Sums of squares for the gap of a 6-state chain with a matrix-product ground state

On an infinite chain with the states |0⟩, |1⟩, |2⟩, |3⟩, |4⟩, |5⟩, Ω has amplitudes ⋯A(s₁)A(s₂)⋯, where
A(0) = [[2,0,0], [0,1,0], [0,0,−2]]
A(1) = [[0,0,3], [0,0,0], [0,0,0]]
A(2) = [[0,1,0], [0,0,1], [0,0,0]]
A(3) = [[1,0,0], [0,−1,0], [0,0,2]]
A(4) = [[0,0,0], [1,0,0], [0,−2,0]]
A(5) = [[0,0,0], [2,0,0], [0,1,0]]
In H = Σhᵢ, each h = 2P₁ + 3P₂ + P₃ + 3P₄ + 2P₅ + P₆ + 2P₇ + 2P₈ acts on 2 adjacent sites. The P's project on the spans of these vectors:
P₁: |11⟩
P₂: |12⟩
P₃: |21⟩
P₄: |03⟩ − |30⟩; |00⟩ − |03⟩ − 2|33⟩; |24⟩ − |25⟩ + |33⟩ + 2|42⟩; |24⟩ − |33⟩ − |42⟩ + 2|52⟩; 2|00⟩ + 2|03⟩ − 4|24⟩ − 5|25⟩ + |30⟩ − 2|42⟩
P₅: |01⟩ + |10⟩; |01⟩ − |13⟩; |01⟩ − 2|31⟩; 3|22⟩ − |31⟩
P₆: |20⟩ + |23⟩; |02⟩ − |15⟩ + |32⟩; |02⟩ + |14⟩ + |15⟩ + |32⟩; 2|41⟩ − |51⟩; |02⟩ − 2|32⟩ − |41⟩; |15⟩ − 2|20⟩ + |23⟩ − |51⟩
P₇: |04⟩ + |34⟩; |05⟩ + |35⟩; |05⟩ − |40⟩; |05⟩ − |34⟩ + |40⟩ − |43⟩ − 2|53⟩; |05⟩ + |40⟩ + 2|43⟩ − |50⟩ − |53⟩; |04⟩ + |05⟩ − |34⟩ − |35⟩ + |40⟩ − 2|50⟩
P₈: |44⟩ + |55⟩; |44⟩ − |45⟩ − |55⟩; |44⟩ + 2|54⟩
Bound the bulk gap Δ.

All bounds are rounded outwards (lower ones down, upper ones up). The percentage width comes from the printed bounds.

The entries of A(s₁)A(s₂) give the 2-site states that occur in Ω:
(1,1): 4|00⟩ + 2|03⟩ + |24⟩ + 2|25⟩ + 2|30⟩ + |33⟩
(1,2): 2|02⟩ − 6|14⟩ + 3|15⟩ + |20⟩ − |23⟩ + |32⟩
(1,3): 6|01⟩ − 6|10⟩ + 6|13⟩ + |22⟩ + 3|31⟩
(2,1): |04⟩ + 2|05⟩ − |34⟩ − 2|35⟩ + 2|40⟩ + |43⟩ + 4|50⟩ + 2|53⟩
(2,2): |00⟩ − |03⟩ − 2|24⟩ + |25⟩ − |30⟩ + |33⟩ + |42⟩ + 2|52⟩
(2,3): |02⟩ − 2|20⟩ + 2|23⟩ − |32⟩ + 3|41⟩ + 6|51⟩
(3,1): −2|44⟩ − 4|45⟩ + |54⟩ + 2|55⟩
(3,2): 4|04⟩ − 2|05⟩ − 4|34⟩ + 2|35⟩ − 2|40⟩ + 2|43⟩ + |50⟩ − |53⟩
(3,3): 4|00⟩ − 4|03⟩ − 4|30⟩ + 4|33⟩ − 2|42⟩ + |52⟩
They span 9 of 36 dimensions. Products of length 2 span all 3×3 matrices and 3 sites have exactly 9 zero-energy states. So on any longer stretch those differ only by their end indices, and Ω is the infinite chain's only one.

The transfer map E(X) = ΣA(s)XA(s)ᵀ is [[5,1,9], [5,2,1], [0,5,8]] on X₁₁,X₂₂,X₃₃, [[1,1], [0,−4]] on X₁₂,X₂₃ (likewise transposed) and −2 on X₁₃ (likewise transposed). From (x + 4)²(x + 2)²(x − 1)²(x − 12)(x² − 3x + 20) = 0 its top eigenvalue is λ = 12, with left eigenvector L = diag(5, 7, 13) and right R = diag(7, 4, 5). The next in modulus is 4.47e^(±0.39πi), so the correlation length is 1.01.

One site has density matrix [[428,0,0,−218,0,0], [0,225,0,0,0,0], [0,0,55,0,0,0], [−218,0,0,323,0,0], [0,0,0,0,257,−6], [0,0,0,0,−6,248]]/1536. A single mode Σₓe^(ikx)(Oₓ − ⟨O⟩)Ω is orthogonal to Ω, so Δ is at most its energy f/S, where f and S are the Fourier sums over all x of ⟨O₀†HOₓ⟩ and of the connected Cₓ = ⟨O₀†Oₓ⟩. Cₓ and S come from unrounded values. The 9 best distinct bounds from the |s⟩⟨t|, with k the best multiple of π/2 or π/3 for each O:
O | ⟨O⟩ | C₀, C₁, C₂ | f | k | S | Δ ≤
|0⟩⟨1| | 0 | 75/512, −25/512, 25/3072 | 0.3343 − 0.1511 cos k | π | 135/512 | 1.85
|0⟩⟨3| | −109/768 | 0.190, 0.0454, 0.0157 | 0.585 + 0.0258 cos k | 0 | 0.302 | 2.03
|1⟩⟨0| | 0 | 107/384, −25/512, 25/3072 | 0.699 − (383/3776) cos k | π | 19/48 | 2.03
|1⟩⟨1| | 75/512 | 0.125, −0.0215, −0.0215 | 0.173412 − (1125/7552) cos k | 0 | 170025/4194304 | 0.604
|1⟩⟨2| | 0 | 55/1536, 0, 0 | 0.0625 + 0.00127 cos k | π | 55/1536 | 1.71
|4⟩⟨0| | 0 | 107/384, −53/3072, 0.00771 | 0.728 + 0.0620 cos k | π | 0.336 | 1.99
|4⟩⟨3| | 0 | 323/1536, −155/6144, 0.00705 | 0.509 + 0.0270 cos k | π | 0.282 | 1.71
|4⟩⟨4| | 0.167 | 0.139, −0.00825, −0.0162 | 0.2709 − 0.05738 cos k | π/2 | 0.1747 | 1.56
|5⟩⟨5| | 31/192 | 0.135, −0.00632, −0.0144 | 0.260 − 0.0467 cos k | π/2 | 0.167 | 1.56
Optimizing a plane wave of one tensor B that replaces the A's on 1, 2 sites (45, 270 parameters, 0.3 s) gives Δ ≤ 0.337, 0.295 at k = 17π/48, 3π/8.

Lower bounds. Let εₘ be the least nonzero level of m consecutive terms with open ends. Terms more than 1 apart commute, so their products are ≥ 0, and ‖h‖ ≤ 3. Squaring the block and adding its translates, as Knabe did, then gives Δ ≥ (mεₘ − 3)/(m − 1), which no length below makes positive. More flexibly, a semidefinite program makes Σᵢⱼhᵢhⱼ/(m − |i − j|) − γΣhᵢ/m + Y⊗1 − 1⊗Y ≥ 0 on the block, where Y acts on the excited states of m − 1 terms, within each class of strings that they connect. Over all translates Y cancels and only distant products are missing, so H² ≥ γH and Δ ≥ γ.
m | largest matrix | εₘ ≥ | unknowns in Y | γ | seconds
2 | 44 | 0.1832 | 76 | fails (≈ −0.27) | 0.1
3 | 232 | 0.1940 | 3254 | 0.170 | 17

What mattered at m = 3. Each version of that inequality is limited by a worst block state (uncertified), whose products at distance 0, 1, … add up to about the best γ, in units of its energy. With Y = 0 it has 25, 50, 25% of its energy on successive terms, whereas Y forces equal shares.
version | % of its energy in the leading parts of h | products by distance | γ
Y = 0 | P₇: 62, P₄: 38, the rest: <1 | 2.381, −2.945, 0.002 | none
no products beyond distance 1 | P₆: 41, P₇: 35, P₄: 17, P₅: 6, the rest: 1 | 1.764, −1.785 | none
full | P₆: 51, P₄: 24, P₇: 17, P₅: 8, the rest: <1 | 1.733, −1.643, 0.080 | 0.170
The best trial state puts ≈0, <1, ≈0, 26, 16, 23, 35, <1% of its energy in P₁, P₂, P₃, P₄, P₅, P₆, P₇, P₈.

So 0.170 ≤ Δ ≤ 0.295, a width of 42% of the upper bound. A ring of 5 sites has gap 0.290 (uncertified).